Glauber dynamics of the Blume–Capel model on the breathing kagome lattice

Every site of the breathing kagome lattice (each site has 2 up-triangle bonds and 2 down-triangle bonds) has a spin +, 0 or −. A configuration's weight has a factor 4/3 per up-triangle bond that is ++ or −− (its inverse if +−) and 1/2 per down-triangle bond that is ++ or −− (its inverse if +−). At rate 1 each site is redrawn given the rest. Bound the generator's least nonzero decay rate Δ, for all large periodic systems whose sides are multiples of 6 cells.

All bounds and ranges are rounded outwards (lower limits down, upper ones up).

Dobrushin's bound. A one-site difference between two coupled copies heals at rate 1. It spreads to a neighbour no faster than its influence, the total variation by which it changes that neighbour's law. So Δ ≥ 1 − Σ influence. Throughout, outside neighbours are treated as independent, even if shared or adjacent, which only adds cases. A site's law, as one neighbour (the partner) changes, with one row for each value of its odds, up to symmetry:
other neighbours | odds +:0:− without the partner | odds if the partner is +, 0, − | influence (decimals rounded up)
up-triangle bond:
up-triangle 0, down-triangle +− | 1:1:1 | 16:12:9, 1:1:1, 9:12:16 | 7/37
up-triangle 0, down-triangle +0 | 1:2:4 | 4:6:9, 1:2:4, 9:24:64 | 343/1843
up-triangle 0, down-triangle ++ | 1:4:16 | 1:3:9, 1:4:16, 9:48:256 | 511/4069
up-triangle +, down-triangle −− | 256:48:9 | 4096:576:81, 256:48:9, 16:4:1 | 0.0999
up-triangle +, down-triangle 0− | 64:24:9 | 1024:288:81, 64:24:9, 4:2:1 | 228/1393
up-triangle +, down-triangle +− | 16:12:9 | 256:144:81, 16:12:9, 1:1:1 | 287/1443
up-triangle +, down-triangle +0 | 4:6:9 | 64:72:81, 4:6:9, 1:2:4 | 43/217
up-triangle +, down-triangle ++ | 1:3:9 | 16:36:81, 1:3:9, 1:4:16 | 61/399
down-triangle bond:
up-triangle +−, down-triangle 0 | 1:1:1 | 1:2:4, 1:1:1, 4:2:1 | 3/7
up-triangle +−, down-triangle + | 1:2:4 | 1:4:16, 1:2:4, 1:1:1 | 3/7
up-triangle +0, down-triangle − | 64:24:9 | 16:12:9, 64:24:9, 256:48:9 | 0.3855
up-triangle +0, down-triangle 0 | 16:12:9 | 4:6:9, 16:12:9, 64:24:9 | 828/1843
up-triangle +0, down-triangle + | 4:6:9 | 1:3:9, 4:6:9, 16:12:9 | 216/481
up-triangle ++, down-triangle − | 1024:288:81 | 256:144:81, 1024:288:81, 4096:576:81 | 0.3296
up-triangle ++, down-triangle 0 | 256:144:81 | 64:72:81, 256:144:81, 1024:288:81 | 0.4402
up-triangle ++, down-triangle + | 64:72:81 | 16:36:81, 64:72:81, 256:144:81 | 0.4407
With the largest influences rounded up, 1 − (2·0.1989 + 2·0.4493) is about −0.30, so it fails.

Pairs. Minus the generator is a sum H of projectors hₓ = 1 − (conditional average over site x), which commute unless adjacent, so H² ≥ H + Σ{h,h′} over bonds. Also {h,h′} ≥ −c(h + h′), with c the two sites' maximal correlation given the rest. The largest distinct values:
bond | their odds without each other | joint weights | c²
up-triangle | 4:6:9, 1:1:1 | [[64,48,36], [72,72,72], [81,108,144]] | 0.0331
up-triangle | 16:12:9, 1:1:1 | [[256,192,144], [144,144,144], [81,108,144]] | 0.0344
up-triangle | 16:12:9, 9:12:16 | [[256,256,256], [144,192,256], [81,144,256]] | 0.0333
up-triangle | 1:1:1, 1:1:1 | [[16,12,9], [12,12,12], [9,12,16]] | 49/1369
down-triangle | 64:72:81, 64:72:81 | [[4096,9216,20736], [9216,10368,11664], [20736,11664,6561]] | 0.182
down-triangle | 64:72:81, 1:1:1 | [[64,128,256], [144,144,144], [324,162,81]] | 0.183
down-triangle | 64:72:81, 81:72:64 | [[1296,2304,4096], [2916,2592,2304], [6561,2916,1296]] | 0.181
down-triangle | 1:1:1, 1:1:1 | [[1,2,4], [2,2,2], [4,2,1]] | 9/49
So c ≤ 7/37 on up-triangle bonds and 3/7 on down-triangle bonds. Then 1 − (2·7/37 + 2·3/7) is about −0.24, so it fails.

Clusters. A semidefinite program shares the products in H² among the connected sets of k sites, so that each set's Σb{h,h′} + Σah is ≥ 0 for every boundary. Then Δ ≥ 1 − Σa, summed over the sets that contain a site.
k | shapes | boundary cases | Δ ≥ (each a constant) | Δ ≥ (each a depends on the neighbours) | unknowns in the latter | seconds
2 | 2 | 240 | fails (≈ −0.24) | fails (≈ −0.10) | 90 | 0.3

Upper bound. Δ ≤ ⟨H²⟩/⟨H⟩ for any test function. Take Σεₓuₓ, with u = 1, 0, −1 on +, 0, − and ε having phases in multiples of π/3 whose differences have mean cosine 1 on up-triangle bonds and −1/2 on down-triangle bonds (averaging over the pattern's symmetric images gives every such bond that mean). With dₓ = hₓuₓ, the ratio is 1 + 2Σ_bonds Re(ε*ε′)⟨dd′⟩/Σ_sites |ε|²⟨d²⟩. Each average lies between its extremes over all boundary conditions of a surrounding patch:
patch | ⟨d²⟩ | ⟨dd′⟩ up-triangle | ⟨dd′⟩ down-triangle | Δ ≤
7 sites (0.05 s) | 0.446 to 0.543 | −0.086 to −0.0612 | 0.158 to 0.203 | 0.484
10 sites (0.1 s) | 0.475 to 0.539 | −0.0855 to −0.0683 | 0.164 to 0.2 | 0.443
12 sites (0.6 s) | 0.482 to 0.535 | −0.0849 to −0.0693 | 0.169 to 0.196 | 0.426
Per cell, the last is 1 + (−6·0.0693 − 3·0.169)/(3·0.535). So Δ ≤ 0.426, and none of these lower bounds is positive.